Finite-size gap criteria for a 5-state chain with a matrix-product ground state

On an infinite chain with the states |0⟩, |1⟩, |2⟩, |3⟩, |4⟩, Ω has amplitudes ⋯A(s₁)A(s₂)⋯, where
A(0) = [[0,0,1], [−1,0,0], [0,0,0]]
A(1) = [[0,1,1], [0,0,0], [−1,0,0]]
A(2) = [[1,0,0], [0,0,0], [0,1,−1]]
A(3) = [[0,1,0], [0,0,0], [1,0,0]]
A(4) = [[0,0,0], [0,0,1], [0,−1,0]]
In H = Σhᵢ, each h projects 2 adjacent sites on the kernel of their density matrix in Ω. Bound the bulk gap Δ.

All bounds are rounded outwards (lower ones down, upper ones up).

The entries of A(s₁)A(s₂) give the 2-site states that occur in Ω:
(1,1): −|01⟩ + |03⟩ − |10⟩ − |11⟩ + |13⟩ + |22⟩ − |30⟩
(1,2): |02⟩ − |04⟩ + |12⟩ − |14⟩ + |21⟩ + |23⟩
(1,3): −|02⟩ − |12⟩ + |14⟩ + |20⟩ + |21⟩ + |34⟩
(2,1): −|02⟩ − |41⟩ + |43⟩
(2,2): −|01⟩ − |03⟩ + |42⟩ − |44⟩
(2,3): −|00⟩ − |01⟩ − |42⟩
(3,1): −|12⟩ − |20⟩ + |21⟩ − |23⟩ + |32⟩ + |40⟩
(3,2): −|11⟩ − |13⟩ − |22⟩ + |24⟩ + |31⟩ + |33⟩
(3,3): −|10⟩ − |11⟩ + |22⟩ + |24⟩ + |30⟩ + |31⟩ − |44⟩
They span 9 of 25 dimensions. Products of length 2 span all 3×3 matrices and 3 sites have exactly 9 zero-energy states. So on any longer stretch those differ only by their end indices, and Ω is the infinite chain's only one. The range of h is the orthogonal complement, spanned by these vectors:
|24⟩ − |31⟩; |03⟩ + |10⟩ − |44⟩; |10⟩ − |11⟩ − |33⟩; |10⟩ + |13⟩ + |24⟩; |10⟩ + |22⟩ + |33⟩; |00⟩ − |01⟩ + |30⟩ + |44⟩; |00⟩ − |03⟩ − |11⟩ − |24⟩ − |42⟩; |11⟩ − |13⟩ + |22⟩ + |24⟩ − |30⟩
|32⟩ − |40⟩; |41⟩ + |43⟩; |02⟩ + |14⟩ − |41⟩; |04⟩ + |23⟩ + |32⟩; |12⟩ + |14⟩ + |32⟩; |14⟩ − |20⟩ + |23⟩; |20⟩ + |32⟩ − |34⟩; |04⟩ + |21⟩ − |32⟩ − |34⟩

H² is H plus anticommutators, and only those of overlapping terms can be negative. Projectors obey {h₁,h₂} ≥ −c(h₁ + h₂), where c² is the largest eigenvalue x < 1 of h₁h₂. Its distinct blocks with such an x above 0:
On the 63 states connected to |000⟩ h₁ and h₂ have ranks 40 and 40; x = 0.863
On the 62 states connected to |002⟩ h₁ and h₂ have ranks 40 and 40; x = 0.646
So c ≤ 0.929: H² ≥ (1 − 2c)H has coefficient −0.858 and fails.

Finite-size criteria. Let εₘ be the least nonzero level of m consecutive terms. Here ε₃ ≥ 0.1165, so for weights wⱼ the translates of (Σwⱼhⱼ)² sum to at least ε₃(Σwⱼ)²H/3, by Cauchy–Schwarz. That sum counts the products of terms n apart with weight qₙ = Σwⱼwⱼ₊ₙ. Compared with q₁H², it lacks only products of commuting terms, which are ≥ 0, and h² = h bounds its excess.
Knabe's flat weights: w = (1, 1, 1), q = (3, 2, 1), so 2H² + H ≥ (3²/3)·0.1165H, which is empty unless ε₃ > 1/3.
Gosset and Mozgunov's j(m + 1 − j): w = (3, 4, 3), q = (34, 24, 9), so 24H² + 10H ≥ (10²/3)·0.1165H, which is empty unless ε₃ > 3/10.

The transfer map E(X) = ΣA(s)XA(s)ᵀ is [[1,2,1,1,2], [1,0,0,0,1], [0,0,0,−1,0], [0,0,−1,0,0], [2,2,−1,−1,1]] on X₁₁,X₂₂,X₂₃,X₃₂,X₃₃ and [[0,0,0,−1], [1,−1,0,−1], [0,−1,0,0], [0,−1,1,−1]] on X₁₂,X₁₃,X₂₁,X₃₁. From (x + 1)⁶(x − 1)²(x − 4) = 0 its top eigenvalue is λ = 4, with left eigenvector L = diag(1, 1, 1) and right R = diag(2, 1, 2). The next in modulus is 1, so the correlation length is 0.721.

One site has density matrix [[4,2,0,0,0], [2,5,0,−1,0], [0,0,5,0,−1], [0,−1,0,3,0], [0,0,−1,0,3]]/20. A single mode Σₓe^(ikx)(Oₓ − ⟨O⟩)Ω is orthogonal to Ω, so Δ is at most its energy f/S, where f and S are the Fourier sums over all x of ⟨O₀†HOₓ⟩ and of the connected Cₓ = ⟨O₀†Oₓ⟩. The 9 best distinct bounds from the |s⟩⟨t|, with k the best multiple of π/2 or π/3 for each O:
O | ⟨O⟩ | C₀, C₁, C₂ | f | k | S | Δ ≤
|0⟩⟨1| | 1/10 | 6/25, 3/200, −3/800 | 0.272 + 0.0152 cos k | 0 | 101/375 | 1.07
|0⟩⟨2| | 0 | 1/4, −1/40, 1/160 | 0.311 − 0.0208 cos k | π | 19/60 | 1.05
|0⟩⟨3| | 0 | 3/20, −1/40, 0 | 0.170 − 0.0441 cos k | π | 61/300 | 1.06
|1⟩⟨2| | 0 | 1/4, −3/80, 7/320 | 0.2851 − 0.02420 cos k | π | 39/100 | 0.794
|1⟩⟨3| | −1/20 | 59/400, −3/200, 3/800 | 0.1547 + 0.0005245 cos k | π | 3/16 | 0.823
|2⟩⟨0| | 0 | 1/5, −1/40, 1/160 | 0.2221 − 0.01899 cos k | π | 4/15 | 0.905
|2⟩⟨1| | 0 | 1/4, −3/80, 7/320 | 0.2716 − 0.009983 cos k | π | 39/100 | 0.723
|2⟩⟨3| | 0 | 3/20, −1/40, 0 | 0.149 − 0.0297 cos k | π | 59/300 | 0.909
|2⟩⟨4| | −1/20 | 59/400, −1/400, 11/1600 | 0.178 + (13/24550) cos k | π | 67/400 | 1.06
Optimizing a plane wave of one tensor B that replaces the A's on 1, 2, 3 sites (36, 180, 900 parameters, 6 s) gives Δ ≤ 0.142, 0.123, 0.121 at k = π.

The lower bounds from each length follow, but no length makes a finite-size criterion positive. A semidefinite program also looks for a γ for which H² − γH splits into positive m-term pieces and positive distant products, so Δ ≥ γ.
m | largest matrix | εₘ ≥ | unknowns in the program | γ | seconds
2 | 63 | 0.0711 | 72 | fails (≈ −0.43) | 0.1
3 | 313 | 0.1165 | – | not run | 0.1

So Δ ≤ 0.121, and none of these lower bounds is positive.